A particle in a wavy disc with the harmonic 2

A hard wall follows (ρ cos t, ρ sin t), with ρ = 1 + 0.2 cos 2t. Bound the lowest eigenvalue λ of the continuum −∇² inside.

Bounds, including those on the sums u and v, are rounded outwards (lower ones down, upper ones up). Percentages come from the printed bounds.

The area is 1.02π, so Faber–Krahn gives λ ≥ 5.669. In polar coordinates, these two sums solve −∇²ψ = k²ψ exactly, for k = 2.45 and 2.49:

u = J₀(2.45r) + 0.6 J₂(2.45r) cos 2θ − 0.54 J₄(2.45r) cos 4θ + 2.5 J₆(2.45r) cos 6θ
v = J₀(2.49r) + 0.6 J₂(2.49r) cos 2θ − 0.52 J₄(2.49r) cos 4θ + 2.3 J₆(2.49r) cos 6θ

Along the part of the wall that symmetry doesn't repeat, with each term rounded to four decimals and left out if that gives zero:

t | r | u on the wall | v on the wall
0° | 1.200 | −0.2390 + 0.2908 − 0.0670 + 0.0256 = 0.0104 | −0.2560 + 0.2915 − 0.0678 + 0.0257 = −0.0066
7.5° | 1.193 | −0.2330 + 0.2806 − 0.0571 + 0.0175 = 0.0080 | −0.2501 + 0.2814 − 0.0577 + 0.0176 = −0.0088
15° | 1.173 | −0.2146 + 0.2505 − 0.0313 = 0.0046 | −0.2322 + 0.2515 − 0.0317 = −0.0124
22.5° | 1.141 | −0.1836 + 0.2026 − 0.0138 = 0.0052 | −0.2020 + 0.2038 − 0.0139 = −0.0121
30° | 1.100 | −0.1402 + 0.1407 + 0.0255 − 0.0160 = 0.0100 | −0.1594 + 0.1419 + 0.0259 − 0.0160 = −0.0076
37.5° | 1.052 | −0.0858 + 0.0708 + 0.0381 − 0.0088 = 0.0143 | −0.1056 + 0.0716 + 0.0387 − 0.0089 = −0.0042
45° | 1.000 | −0.0232 + 0.0372 = 0.0140 | −0.0434 + 0.0379 = −0.0055
52.5° | 0.948 | 0.0431 − 0.0649 + 0.0269 + 0.0050 = 0.0101 | 0.0229 − 0.0659 + 0.0274 + 0.0050 = −0.0106
60° | 0.900 | 0.1076 − 0.1188 + 0.0130 + 0.0052 = 0.0070 | 0.0877 − 0.1209 + 0.0132 + 0.0053 = −0.0147
67.5° | 0.859 | 0.1646 − 0.1593 + 0.0028 = 0.0081 | 0.1452 − 0.1623 + 0.0029 = −0.0142
75° | 0.827 | 0.2091 − 0.1863 − 0.0096 = 0.0132 | 0.1902 − 0.1901 − 0.0098 = −0.0097
82.5° | 0.807 | 0.2373 − 0.2014 − 0.0152 − 0.0020 = 0.0187 | 0.2187 − 0.2056 − 0.0156 − 0.0020 = −0.0045
90° | 0.800 | 0.2470 − 0.2063 − 0.0171 − 0.0027 = 0.0209 | 0.2285 − 0.2106 − 0.0174 − 0.0027 = −0.0022

A fine grid with a bound on the second derivative proves u ≥ 0.0041 and v ≤ −0.0022 on the whole wall. As v(0) = 1, a nodal domain of v lies inside, so λ ≤ 2.49² = 6.2001. If u were negative somewhere inside, that nodal domain would have the level 2.45², and so by Faber–Krahn an area of at least 0.9634π. For r ≤ 0.25, |Jₘ(x)| ≤ (x/2)ᵐ/m! gives u ≥ J₀(0.6125) − 0.029 > 0. The remaining area 0.9575π is too small. So u is positive, and by Barta λ ≥ 2.45² = 6.0025. Linear programs for the coefficients, which must leave a margin for the gaps in the grid, give:

highest order | lower | upper | gap/upper | time
0 | 4.01 | 9.04 | 56% | 0.3 s
2 | 5.78 | 6.46 | 11% | 0.4 s
4 | 5.98 | 6.24 | 4.2% | 0.4 s
8 | 6.087 | 6.134 | 0.77% | 0.7 s
14 | 6.1073 | 6.1134 | 0.10% | 0.9 s
22 | 6.1096 | 6.1111 | 0.025% | 1.4 s

The best lower bound, 6.1096, beats Faber–Krahn by 7.8%.